Ground-state phase diagram of the hard-core lattice gas on the stuffed honeycomb lattice

The infinite stuffed honeycomb lattice consists of the integer points (x, y), of type A where x − y is divisible by 3 and B elsewhere, with metric R² = x² + xy + y². Each site has an occupation n = 0 or 1, and H = Σ V nᵢnⱼ − Σ μ nᵢ, counting each pair once, with couplings labelled by symmetry class. No two particles may form a pair of class 1, 1′, 2 or 2′.

class | R² | example | pairs per site
1 | 1 | (0,0) to (1,0), A–B | 2
1′ | 1 | (1,0) to (0,1), B–B | 1
2 | 3 | (2,0) to (0,1), B–B | 2
2′ | 3 | (0,0) to (1,1), A–A | 1
3 | 4 | (0,0) to (2,0), A–B | 2
4 | 7 | (0,0) to (2,1), A–B | 4

Bound the ground-state energy per site, E₀, for all real V₃, V₄, μ_A and μ_B.

With spatial averages θ = ⟨n⟩ and P = ⟨nᵢnⱼ⟩, the energy per site is E = −(1/3)μ_A θ_A − (2/3)μ_B θ_B + 2V₃P₃ + 4V₄P₄. An inequality that holds in every state of a small cluster can be averaged over all the cluster's symmetry images. That makes it a linear constraint on these moments in any configuration, periodic or not. Below, a, b, c, … are the values on a cluster's sites, in order, and brackets give the classes of their pairs.

On the right triangle a (0,0), b (2,0), c (−1,2) [types ABA; ac excluded; ab in class 3; bc in 4], the integer N = a−b+c has ⟨N⟩ = 2θ_A − θ_B and ⟨N²⟩ = 2θ_A + θ_B − 2P₃ − 2P₄, so N(N−1) ≥ 0 gives L₁ = θ_B − P₃ − P₄ ≥ 0.
On the triangle a (0,0), b (2,1), c (−1,2) [types ABA; ac excluded; ab, bc in 4], (a−b+c)(a−b+c−1) ≥ 0 gives L₂ = θ_B − 2P₄ ≥ 0.
On a (1,0), b (3,0), c (0,1), d (0,2) [types BABB; ac, ad, cd excluded; ab in 3; bc, bd in 4], N = a−b+c+d has ⟨N⟩ = −θ_A + 3θ_B and ⟨N²⟩ = θ_A + 3θ_B − 2P₃ − 4P₄, so N(N−1) ≥ 0 gives L₃ = θ_A − P₃ − 2P₄ ≥ 0.
On the centred hexagon a (1,−1), b (2,−1), c (0,0), d (1,0), e (2,0), f (0,1), g (1,1) [types BAABBBA; ab, ac, ad, ae, af, bc, bd, be, bg, cd, cf, cg, de, df, dg, ef, eg, fg excluded; ag, bf, ce in 3], N = a+b+c+d+e+f+g has ⟨N⟩ = 3θ_A + 4θ_B and ⟨N²⟩ = 3θ_A + 4θ_B + 6P₃, so (N−1)(N−2) ≥ 0 gives L₄ = 1 − 3θ_A − 4θ_B + 3P₃ ≥ 0.
On a (1,−1), b (2,−1), c (0,0), d (1,0), e (3,0), f (0,1), g (0,2), k (1,2) [types BAABABBB], add these lines, whose means follow the arrows:
  e → θ_A
  g + k → 2θ_B
  −(cg + de + ek) → −3P₃
  −(ae + bg + bk + ck + ef + eg) → −6P₄
Over 28 allowed states the least sum is 0, so L₅ = θ_A + 2θ_B − 3P₃ − 6P₄ ≥ 0.
On a (3,−3), b (1,−2), c (4,−2), d (−1,−1), e (1,0), f (3,0), g (−2,1), k (−1,2), l (2,2), m (0,3) [types AAAABAAAAA], add:
  4e → 4θ_B
  −(be + ef + ek) → −3P₃
  −(ae + ce + de + eg + el + em) → −6P₄
Over 152 allowed states the least sum is 0, so L₆ = 4θ_B − 3P₃ − 6P₄ ≥ 0.

These, with the obvious P₃ ≥ 0 and P₄ ≥ 0, enclose a polytope with 7 vertices. As E is linear, its least value at a vertex bounds E₀ from below.

vertex | k with Lₖ = 0 | θ_A | θ_B | P₃ | P₄ | E
I | 1, 2, 3, 5, 6 | 0 | 0 | 0 | 0 | 0
II | 1, 2, 4, 6 | 1/3 | 0 | 0 | 0 | −μ_A/9
III | 1, 3, 4, 5 | 1/4 | 1/4 | 1/4 | 0 | (6V₃ − μ_A − 2μ_B)/12
IV | 1, 4, 5, 6 | 1/4 | 1/8 | 1/12 | 1/24 | (2V₃ + 2V₄ − μ_A − μ_B)/12
V | 3, 4 | 0 | 1/4 | 0 | 0 | −μ_B/6
VI | 2, 3, 4, 5 | 1/7 | 1/7 | 0 | 1/14 | (6V₄ − μ_A − 2μ_B)/21
VII | 2, 4, 5, 6 | 2/9 | 1/9 | 1/27 | 1/18 | (2V₃ + 6V₄ − 2μ_A − 2μ_B)/27

Periodic structures realize these:
I: the empty lattice.
II: particles only at (0,0), with periods (3,0), (0,3) (9-site √3×√3 cell).
III: particles only at (0,0), (2,0), (0,2), with periods (2,2), (−2,4) (12-site 2×2 cell).
IV: particles only where 4x − y ≡ 0, 10 mod 12 (12-site cell).
V: particles only at (0,1), (2,1), with periods (2,2), (−2,4) (12-site 2×2 cell).
VI: particles only where x − 2y ≡ 0 mod 7 (21-site √7×√7 cell).
VII: particles only where 4x − y ≡ 0, 2, 13, 15 mod 27 (27-site cell).

As all 7 are realized, the bound is always exact. A realized vertex is a ground state wherever no adjacent vertex (in brackets) is lower, for example:
V: μ_B ≥ 0 (I), 3μ_B ≥ 2μ_A (II), 6V₃ ≥ μ_A (III), 12V₄ + 3μ_B ≥ 2μ_A (VI).
VI: μ_A + 2μ_B ≥ 6V₄ (I), 3μ_B ≥ 9V₄ + 2μ_A (II), 14V₃ ≥ 8V₄ + μ_A + 2μ_B (III), 2μ_A ≥ 12V₄ + 3μ_B (V), 14V₃ + 4μ_B ≥ 12V₄ + 5μ_A (VII).
VII: μ_A + μ_B ≥ V₃ + 3V₄ (I), 2μ_B ≥ 2V₃ + 6V₄ + μ_A (II), 10V₃ ≥ 6V₄ + μ_A + μ_B (IV), 12V₄ + 5μ_A ≥ 14V₃ + 4μ_B (VI).

The last table starts from the box in which each moment has its own range, and admits the Lₖ by cluster size. It counts the region's vertices and those that a structure realizes. The searches whose results were kept took 0.5 s, with candidate clusters and inequalities already listed.

inequalities | vertices | realized | relative volume
none | 16 | 1 | 13500
up to 3 sites | 10 | 1 | 1690
up to 4 sites | 7 | 1 | 658
up to 7 sites | 6 | 5 | 1.08
up to 8 sites | 6 | 5 | 1.01
up to 10 sites | 7 | 7 | 1.00